Two electrons on a ring with two barriers

Two electrons (ħ = m = 1) move in the continuum on a ring of circumference 6, with −3 ≤ x ≤ 3, in the potential v(x) = 0.2χ[−2, −1] + 0.5χ[1.25, 1.75], where χ is 1 on its interval and 0 elsewhere. They have the softened Coulomb repulsion w(r) = 2/√(r² + 0.25) along the chord r = (6/π)|sin(πΔx/6)|. E is the lowest singlet without flux. What does a flux Φ of half a quantum do?

Bounds, including those on w and one-electron levels, are rounded outwards (lower ones down, upper ones up). Tabulated gaps come from the printed numbers.

The lowest one-electron levels are:
Φ | orbital | free wavenumber | energy to first order in v | certified at least
0 | 1 | 0 | 0 + 0.075 | 0.069
0 | 2, 3 | ±(1/3)π | 0.548 + 0.075 ± 0.067 | 0.555, 0.686
½ | 1, 2 | ±(1/6)π | 0.137 + 0.075 ± 0.009 | 0.198, 0.213
Dropping w gives E ≥ 2 × 0.069 = 0.138, and w ≥ w(6/π) ≥ 1.013 raises that to 1.151.

A preliminary trial state gives E ≤ 1.57. Bazley's inequality w ≥ P[P(w + c)⁻¹P]⁻¹P − c holds for any projection P and shift c > 0. If P keeps the orbital products with energy under the cutoff 1.57 + c, all others stay at or above 1.57, and a finite matrix gives the bound. For the orbitals (1,1) alone, ⟨w⟩ ≈ 1.801 would become 1/0.2147 − 3 ≈ 1.658 at c = 3. The cutoff 4.57 keeps 14 singlets and gives 1.563. The final trial state's main configurations in the first eight orbitals have these uncertified weights.
orbitals | energy | in that matrix's lowest state | in the final trial state
(1,1) | 2 × 0.069 = 0.138 | 0.8201 | 0.8196
(2,2) | 2 × 0.555 = 1.110 | 0.1184 | 0.1187
(3,3) | 2 × 0.686 = 1.372 | 0.0610 | 0.0611
(1,3) | 0.069 + 0.686 = 0.755 | 0.0004 | 0.0004
all others | – | 0.0001 | 0.0002

Rayleigh–Ritz gives upper bounds, and gaps are relative to w's effect, 1.43.
c | cutoff | states | lower | upper | gap | time
3 | 4.57 | 14 | 1.56398 | 1.56435 | 0.026% | 40 ms
10 | 11.57 | 38 | 1.564075 | 1.564104 | 0.0020% | 40 ms
30 | 31.57 | 94 | 1.5640854 | 1.5640906 | 0.00036% | 50 ms
At the fixed cutoff 11.57, c = 0.5 gives 1.563998, c = 5 gives 1.564059, c = 10 gives 1.564075 and c = 11 gives only the omitted states' 11.57 − 11 = 0.57. Altogether 1.5640854 ≤ E ≤ 1.5640906. Even without w, the enclosures of the orbital energies would leave a gap of 4.2×10⁻⁶.

The same method encloses the other states.
state | bound without w | main orbitals and weight | lower | upper | minus E
lowest triplet at Φ = 0 | 0.624 | (1,2), 99% | 1.8096995 | 1.8097042 | [0.2456089, 0.2456188]
lowest singlet at Φ = ½ | 0.396 | (1,1), 44% | 1.7747319 | 1.7747354 | [0.2106413, 0.2106500]
lowest triplet at Φ = ½ | 0.411 | (1,2), 99% | 1.6062634 | 1.6062705 | [0.0421728, 0.0421851]
The flux raises the ground state by between 0.0421728 and 0.0421851. The ground state is a singlet at Φ = 0 and a triplet at Φ = ½.

Other repulsions give:
w | ground state at Φ = 0 | at Φ = ½ | shift
0.2/√(r² + 0.25) | singlet [0.31401, 0.31402] | triplet [0.53432, 0.53433] | [0.22030, 0.22032]
0.5/√(r² + 0.25) | singlet [0.55500, 0.55502] | triplet [0.71665, 0.71666] | [0.16163, 0.16166]
1/√(r² + 0.25) | singlet [0.91764, 0.91765] | triplet [1.01687, 1.01689] | [0.09922, 0.09925]
3/√(r² + 0.25) | singlet [2.16418, 2.16420] | triplet [2.18452, 2.18454] | [0.02032, 0.02036]